The anatomy of a DQG certificate for cyclic ozone (O₃), (12e, 9o)

The model geometry is D3h, with these bond lengths in Å: O1–O2, O1–O3, O2–O3 1.40. H is the Coulomb Hamiltonian of 12 electrons in the 9 natural orbitals of a ¹A₁ CASSCF/cc-pVTZ solution, with 6 inner orbitals (4 a₁, 2 b₂) kept full. This finite model is defined by its integrals in double precision, and its lower bounds say nothing about the continuum.

Orbitals (C2v labels; main atomic weights):
1 (b₁): π(O–O); O 2p 99%
2 (a₂): π*(O2–O3); O2/O3 2p 100%
3 (b₁): π*(O1–O2, O1–O3); O1 2p 67%, O2/O3 2p 33%
4 (a₁): σ(O–O); O 2p 97%
5 (a₁): σ(O2–O3); O2/O3 2p 84%, O1 2p 15%
6 (b₂): σ(O1–O2, O1–O3); O1 2p 51%, O2/O3 2p 48%
7 (b₂): σ*(O–O); O 2p 99%
8 (a₁): σ*(O1–O2, O1–O3); O1 2p 44%, O2/O3 2p 39%
9 (b₂): σ*(O2–O3); O2/O3 2p 71%, O2/O3 2s 12%

The determinant Φ with occupations |222222000⟩ lies at −224.3313 hartree. E is H's lowest singlet eigenvalue, in millihartree (mEh) from there, and −E will be called the correlation energy. Which spin and symmetry blocks of the D, Q and G conditions carry the lower bound, and which squares hold its slack?

Energy bounds are rounded outwards (lower ones down, upper ones up). The gaps and percentages that follow come from the printed numbers, except the channels' shares in Φ and Ψ, which are rounded to add up to 100%.

⟨H⟩ is linear in the one- and two-electron density matrices (the moments), so its minimum under conditions that every state obeys is a lower bound, here certified in interval arithmetic. The minimizing moments are called the optimum. With annihilators a, occupations n = a†a and their total N, ⟨B†B⟩ ≥ 0 for any linear combination B of monomials aa (D), a†a† (Q) or a†a (G). For aaa (T1) or a†aa (T2), the three-electron terms cancel in ⟨B†B + BB†⟩ ≥ 0. T2′ is ⟨B†B + CC†⟩ ≥ 0, where C is of type a†aa and B adds single annihilators to it. The moments are spin-invariant, and obey the sum rules ⟨X(N − 12)⟩ = ⟨XS_z⟩ = 0 for X = 1 or a†a. So the 12 electrons form 21 singlet and 45 triplet pairs, and the 6 holes 6 and 9. The singlet operators are P(p,q) = (a_p↑a_q↓ + a_q↑a_p↓)/√2, P(p,p) = a_p↑a_p↓ and C(p,q) = (a†_p↑a_q↑ + a†_p↓a_q↓)/√2, and the triplets are represented by R(p,q) = a_p↑a_q↑ and M(p,q) = a†_p↑a_q↓. Each condition thus splits into a singlet and a triplet channel, which are matrices with a row for each operator.

Full CI (666 ¹A₁ functions) gives a state Ψ with the leading weights |222222000⟩ 0.892, |222211110⟩ 0.013, |222220200⟩ 0.011, |222202200⟩ 0.011, |222121110⟩ 0.011, |222112101⟩ 0.011 and occupations 1.999, 1.996, 1.996, 1.943, 1.920, 1.920, 0.099, 0.063, 0.063. Ψ proves E ≤ −180.52 and is numerically exact, so a lower bound's gap to that is its own slack. DQG gives E ≥ −196.97 in 0.3 s, a gap of 16.45 mEh, or 9.1% of the correlation energy.

The multipliers found write H − L = Σ w B†B, with L the bound and w ≥ 0 in mEh, up to the sum rules and the spin average. So in Φ the squares add up to −L = 196.97 mEh. These are the largest, with the leading terms of each normalized B (all such details are uncertified).
block | terms of B that annihilate Φ | its other terms | w | ⟨B†B⟩ in Φ | product
G singlet A₁ | 0.48 C(4,8) − 0.45 C(6,7) − 0.29 C(5,8) + … | −0.18 C(2,2) + 0.18 C(3,3) − 0.14 C(7,6) − 0.12 C(5,5) + 0.12 C(6,6) + … | 1569 | 0.044 | 69.0
G singlet B₂ | 0.48 C(4,9) − 0.45 C(5,7) + 0.29 C(5,9) + … | −0.14 C(7,5) + 0.11 C(9,4) − 0.08 C(8,6) + 0.08 C(9,5) | 1569 | 0.044 | 69.0
D singlet A₁ | 0.65 P(8,8) + 0.65 P(9,9) + 0.30 P(7,7) + … | 0.14 P(4,4) + 0.11 P(5,5) + 0.11 P(6,6) + 0.04 P(2,2) + 0.04 P(3,3) + … | 159 | 0.046 | 7.31
G triplet A₁ | 0.55 M(1,3) + 0.42 M(4,8) − 0.40 M(6,7) + … | 0.09 M(7,6) − 0.07 M(8,4) + 0.06 M(8,5) + 0.06 M(9,6) | 378 | 0.019 | 7.18
That is 77% of the sum.

In Ψ they add up to the gap, and the bound would be exact if every B annihilated Ψ. These are the largest there.
block | terms of B that annihilate Φ | its other terms | w | ⟨B†B⟩ in Ψ | product
G singlet B₂ | 0.48 C(4,9) − 0.45 C(5,7) + 0.29 C(5,9) + … | −0.14 C(7,5) + 0.11 C(9,4) − 0.08 C(8,6) + 0.08 C(9,5) | 1569 | 0.0014 | 2.20
G singlet A₁ | 0.48 C(4,8) − 0.45 C(6,7) − 0.29 C(5,8) + … | −0.18 C(2,2) + 0.18 C(3,3) − 0.14 C(7,6) − 0.12 C(5,5) + 0.12 C(6,6) + … | 1569 | 0.0014 | 2.20
G singlet B₂ | 0.66 C(4,7) − 0.53 C(5,9) − 0.53 C(6,8) + … | −0.04 C(7,4) + 0.03 C(8,6) + 0.03 C(9,5) | 444 | 0.0038 | 1.69
G singlet B₂ | 0.60 C(8,9) − 0.60 C(9,8) + 0.34 C(5,6) + … | none above 0.01 | 49.2 | 0.017 | 0.836
That is 42% of the sum.

Each channel's share of those two sums, over all its squares before rounding, and the bound without it:
channel | rows | in Φ | in Ψ | E ≥ without it | factor on the gap
D singlet | 45 | 5% | 6% | −200.8 | ×1.23
D triplet | 36 | < 1% | < 1% | −196.97 | ×1.00
Q singlet | 45 | 7% | 8% | −212.3 | ×1.93
Q triplet | 36 | < 1% | 8% | −202.5 | ×1.34
G singlet | 81 | 75% | 67% | −1058 | ×53.3
G triplet | 81 | 13% | 11% | −210.1 | ×1.80

Without the G singlet, the optimum violates G, for example on orbitals 2 [π*(O2–O3)], 3 [π*(O1–O2, O1–O3)], 6 [σ(O1–O2, O1–O3)], 7 [σ*(O–O)] and 8 [σ*(O1–O2, O1–O3)]. Take B₁ = a†₇↓a₈↓, B₂ = a†₆↓a₈↓ and B₃ = a†₂↑a₃↑.
rounded mean of | Ψ | optimum
B₁†B₁ = (1−n₇↓)n₈↓ = n₈↓ − n₇↓n₈↓ | 0.028 | 0.132
B₂†B₂ = (1−n₆↓)n₈↓ = n₈↓ − n₆↓n₈↓ | 0.012 | 0.083
B₃†B₃ = (1−n₂↑)n₃↑ = n₃↑ − n₂↑n₃↑ | 0.002 | 0.060
B₁†B₂ = −n₈↓a†₆↓a₇↓ | 0.000 | −0.126
B₁†B₃ = a†₈↓a₇↓a†₂↑a₃↑ = a†₂↑a†₈↓a₇↓a₃↑ | 0.000 | 0.059
B₂†B₃ = a†₈↓a₆↓a†₂↑a₃↑ = a†₂↑a†₈↓a₆↓a₃↑ | 0.000 | 0.082
For B = B₁ + B₂ − B₃, the last column gives ⟨B†B⟩ = 0.132 + 0.083 + 0.060 − 2×0.126 − 2×0.059 − 2×0.082 = −0.259, against 0.042 in Ψ.

Without the Q singlet, the optimum violates Q, for example on orbitals 5 [σ(O2–O3)], 6 [σ(O1–O2, O1–O3)] and 7 [σ*(O–O)]. Take B₁ = a†₇↑a†₇↓, B₂ = a†₆↑a†₆↓ and B₃ = a†₅↑a†₅↓.
rounded mean of | Ψ | optimum
B₁†B₁ = (1−n₇↑)(1−n₇↓) = 1 − n₇↑ − n₇↓ + n₇↑n₇↓ | 0.926 | 0.903
B₂†B₂ = (1−n₆↑)(1−n₆↓) = 1 − n₆↑ − n₆↓ + n₆↑n₆↓ | 0.023 | 0.015
B₃†B₃ = (1−n₅↑)(1−n₅↓) = 1 − n₅↑ − n₅↓ + n₅↑n₅↓ | 0.023 | 0.015
B₁†B₂ = a₇↓a₇↑a†₆↑a†₆↓ = a†₆↑a†₆↓a₇↓a₇↑ | −0.104 | −0.124
B₁†B₃ = a₇↓a₇↑a†₅↑a†₅↓ = a†₅↑a†₅↓a₇↓a₇↑ | −0.104 | −0.124
B₂†B₃ = a₆↓a₆↑a†₅↑a†₅↓ = a†₅↑a†₅↓a₆↓a₆↑ | 0.008 | −0.012
For B = B₁ + 3B₂ + 3B₃, the last column gives ⟨B†B⟩ = 0.903 + 9×0.015 + 9×0.015 − 6×0.124 − 6×0.124 − 18×0.012 = −0.531, against 0.236 in Ψ.

Without the G triplet, the optimum violates G, for example on orbitals 4 [σ(O–O)], 5 [σ(O2–O3)], 7 [σ*(O–O)] and 9 [σ*(O2–O3)]. Take B₁ = a†₅↑a₄↓, B₂ = a†₇↑a₉↓ and B₃ = a†₅↑a₅↓.
rounded mean of | Ψ | optimum
B₁†B₁ = n₄↓(1−n₅↑) = n₄↓ − n₄↓n₅↑ | 0.0313 | 0.0258
B₂†B₂ = (1−n₇↑)n₉↓ = n₉↓ − n₇↑n₉↓ | 0.0193 | 0.0126
B₃†B₃ = (1−n₅↑)n₅↓ = n₅↓ − n₅↑n₅↓ | 0.0171 | 0.0085
B₁†B₂ = a†₄↓a₅↑a†₇↑a₉↓ = a†₄↓a†₇↑a₉↓a₅↑ | 0.0068 | 0.0152
B₁†B₃ = (1 − n₅↑)a†₄↓a₅↓ | −0.0048 | −0.0048
B₂†B₃ = a†₉↓a₇↑a†₅↑a₅↓ = a†₅↑a†₉↓a₇↑a₅↓ | 0.0033 | 0.0095
For B = B₁ − B₂ + B₃, the last column gives ⟨B†B⟩ = 0.0258 + 0.0126 + 0.0085 − 2×0.0152 − 2×0.0048 − 2×0.0095 = −0.0121, against 0.0379 in Ψ.

Without the Q triplet, the optimum violates Q, for example on orbitals 2 [π*(O2–O3)] and 3 [π*(O1–O2, O1–O3)]. For B = a†₂↑a†₃↑, B†B = (1−n₂↑)(1−n₃↑) = 1 − n₂↑ − n₃↑ + n₂↑n₃↑ has the rounded mean 0.000 in Ψ, but −0.014 in that optimum.

Without the D singlet, the optimum violates D, for example on orbitals 5 [σ(O2–O3)], 6 [σ(O1–O2, O1–O3)] and 7 [σ*(O–O)]. Take B₁ = a₆↓a₆↑, B₂ = a₅↓a₅↑ and B₃ = a₇↓a₇↑.
rounded mean of | Ψ | optimum
B₁†B₁ = n₆↑n₆↓ | 0.943 | 0.945
B₂†B₂ = n₅↑n₅↓ | 0.943 | 0.945
B₃†B₃ = n₇↑n₇↓ | 0.025 | 0.024
B₁†B₂ = a†₆↑a†₆↓a₅↓a₅↑ | 0.008 | 0.023
B₁†B₃ = a†₆↑a†₆↓a₇↓a₇↑ | −0.104 | −0.137
B₂†B₃ = a†₅↑a†₅↓a₇↓a₇↑ | −0.104 | −0.137
For B = B₁ + B₂ + 6B₃, the last column gives ⟨B†B⟩ = 0.945 + 0.945 + 36×0.024 + 2×0.023 − 12×0.137 − 12×0.137 = −0.488, against 0.306 in Ψ.

Dropping a single symmetry block of G gives these lower bounds, and factors on the gap.
symmetry | rows | singlet | triplet
A₁ | 23 | −836 (×39.8) | −201.3 (×1.26)
A₂ | 18 | −197.09 (×1.01) | −196.98 (×1.00)
B₁ | 18 | −197.65 (×1.04) | −196.97 (×1.00)
B₂ | 22 | −828 (×39.4) | −203.2 (×1.38)

Adding three-index channels to DQG, one at a time:
added | rows | E ≥ | gap closed | seconds
T1 doublet | 240 | −191.71 | 32% | 0.6
T1 quartet | 84 | −195.44 | 9.3% | 0.3
T2′ doublet | 738 | −182.65 | 87% | 4.9
T2′ quartet | 324 | −189.34 | 46% | 0.9
all four | 1386 | −182.64 | 87% | 6.9